The magnetization curve of the spin-(½, 1, 1, ½) Heisenberg chain of linked tetrahedra

Each cell n ∈ ℤ has spins aₙ, bₙ, cₙ and dₙ of lengths ½, 1, 1 and ½ (ħ = 1), and

H = H₀ − h Sᶻ_total, with H₀ = Σₙ [aₙ·bₙ + aₙ·cₙ + aₙ·dₙ + bₙ·cₙ + bₙ·dₙ + cₙ·dₙ + dₙ·aₙ₊₁].

Bound M, the ground state's Sᶻ per cell, for h ≥ 0.

Bounds on energies, M and h are rounded outwards (lower ones down, upper ones up). Widths come from the printed bounds.

Let e(h) be the ground-state energy per cell. At h = 3.2, the translates of

K = a₂·b₂ + a₂·c₂ + a₂·d₂ + b₂·c₂ + b₂·d₂ + c₂·d₂ + 0.5 d₁·a₂ + 0.5 d₂·a₃ − 2.75 aᶻ₂ − 0.45 aᶻ₃ − 3.2 bᶻ₂ − 3.2 cᶻ₂ − 0.25 dᶻ₁ − 2.95 dᶻ₂

add up to H. The lowest sectors of K begin at −5.948 for total Sᶻ = 1 (30 states), −6.593 for 2 (17), −6.6423 for 3 (6) and −6.1 for 4 (1). So e(3.2) ≥ −6.643.

Below, L ≤ e comes in the same way from clusters of up to nine spins, with optimized weights. These are separate certificates, which are not printed, and L(3.2) = −6.586 improves on the bound from K. A matrix-product state with ⟨H₀⟩ ≤ ε and magnetization m (both rounded safely) gives e ≤ U = ε − hm, rounded up. Reversing all spins shows that M ≥ 0 for h > 0. A ground state at h is a trial state at h′, so (h′ − h)M ≤ U(h) − L(h′), and the best h′ on each side gives the last column. A cluster certificate proves M = 3 for h > 4.001.

h | ε | m | U | L | proved M
0 | −2.8857 | 0 | −2.8857 | −2.935 | within ±0.19
0.4 | −2.8664 | 0.0945 | −2.9042 | −2.96 | 0 to 0.36
0.8 | −2.6301 | 0.5 | −3.0301 | −3.045 | 0.17 to 0.69
1.2 | −2.2792 | 0.8362 | −3.2826 | −3.306 | 0.59 to 1.07
1.6 | −1.8429 | 1.148 | −3.6797 | −3.707 | 0.93 to 1.39
2 | −1.2254 | 1.5 | −4.2254 | −4.2344 | 1.29 to 1.82
2.4 | −0.1377 | 2 | −4.9377 | −4.952 | 1.75 to 2.05
2.8 | −0.1377 | 2 | −5.7377 | −5.755 | 1.96 to 2.13
3.2 | 0.3821 | 2.1669 | −6.5519 | −6.586 | 1.99 to 2.34
3.6 | 1.2037 | 2.4085 | −7.4669 | −7.487 | 2.20 to 2.59
4 | 3.50001 | 3 | −8.49999 | −8.50001 | 2.53 to 3
4.4 | 3.5 | 3 | −9.7 | −9.7 | 3

The trial energy −0.1377 − 2h exceeds L(2.4) by at most 0.0143 and L(3.2) by at most 0.0483, so 2 − 0.0143/(h − 2.4) ≤ M ≤ 2 + 0.0483/(3.2 − h) in between. For 2.5 ≤ h ≤ 2.7, this keeps M within 1.85 to 2.10, where 2 is 2/3 of saturation. The trial state at h = 2.4 has, averaged over n, ⟨aᶻₙ⟩ = 0.051, ⟨bᶻₙ⟩ = 0.949, ⟨cᶻₙ⟩ = 0.949, ⟨dᶻₙ⟩ = 0.051, ⟨aₙ·bₙ⟩ = −0.110, ⟨aₙ·cₙ⟩ = −0.110, ⟨aₙ·dₙ⟩ = −0.100, ⟨bₙ·cₙ⟩ = 1.000, ⟨bₙ·dₙ⟩ = −0.110, ⟨cₙ·dₙ⟩ = −0.110 and ⟨dₙ·aₙ₊₁⟩ = −0.598.

At h = 2.8, the rows 2.4 and 3.2 give (−4.952 + 5.7377)/0.4 ≤ M ≤ (−5.7377 + 6.586)/0.4. That interval depends on the cluster (a run of sites in the order a₁, b₁, c₁, d₁, a₂, …) as follows. The row d₁…a₃ beats the −6.643 of K on the same cluster, because K has simple weights in place of the optimal ones.

best of up to three clusters of each length, by the sum of both L | L(2.4) | L(3.2) | M(2.8) | width, as a part of saturation | time
a₁…a₂ | −5.079 | −6.675 | 1.64 to 2.35 | 24% | 0.04 s
d₁…a₃ | −5.025 | −6.596 | 1.78 to 2.15 | 12% | 0.06 s
c₁…a₃ | −5.017 | −6.596 | 1.80 to 2.15 | 12% | 0.2 s
a₁…d₂ | −4.975 | −6.601 | 1.90 to 2.16 | 8.7% | 0.1 s
first table (up to 9 spins) | −4.952 | −6.586 | 1.96 to 2.13 | 5.7% | 0.9 s

The rounded table can't prove an exactly flat plateau, but it limits how wide one can be. A state of magnetization M has ⟨H₀⟩ ≥ L + hM for every row of the first table. To be a ground state it must lie at or below every trial energy, which is possible only between the fields listed here for chosen values of M.

M | ⟨H₀⟩ ≥ | lowest h | highest h
0 | −2.935 | 0 | (−2.6301 + 2.935)/0.5 ≤ 0.61
1 | −2.106 | (−2.106 + 2.2792)/(1 − 0.8362) ≥ 1.05 | (−1.2254 + 2.106)/(1.5 − 1) ≤ 1.77
2 | −0.152 | (−0.152 + 1.2254)/(2 − 1.5) ≥ 2.14 | (0.3821 + 0.152)/(2.1669 − 2) ≤ 3.21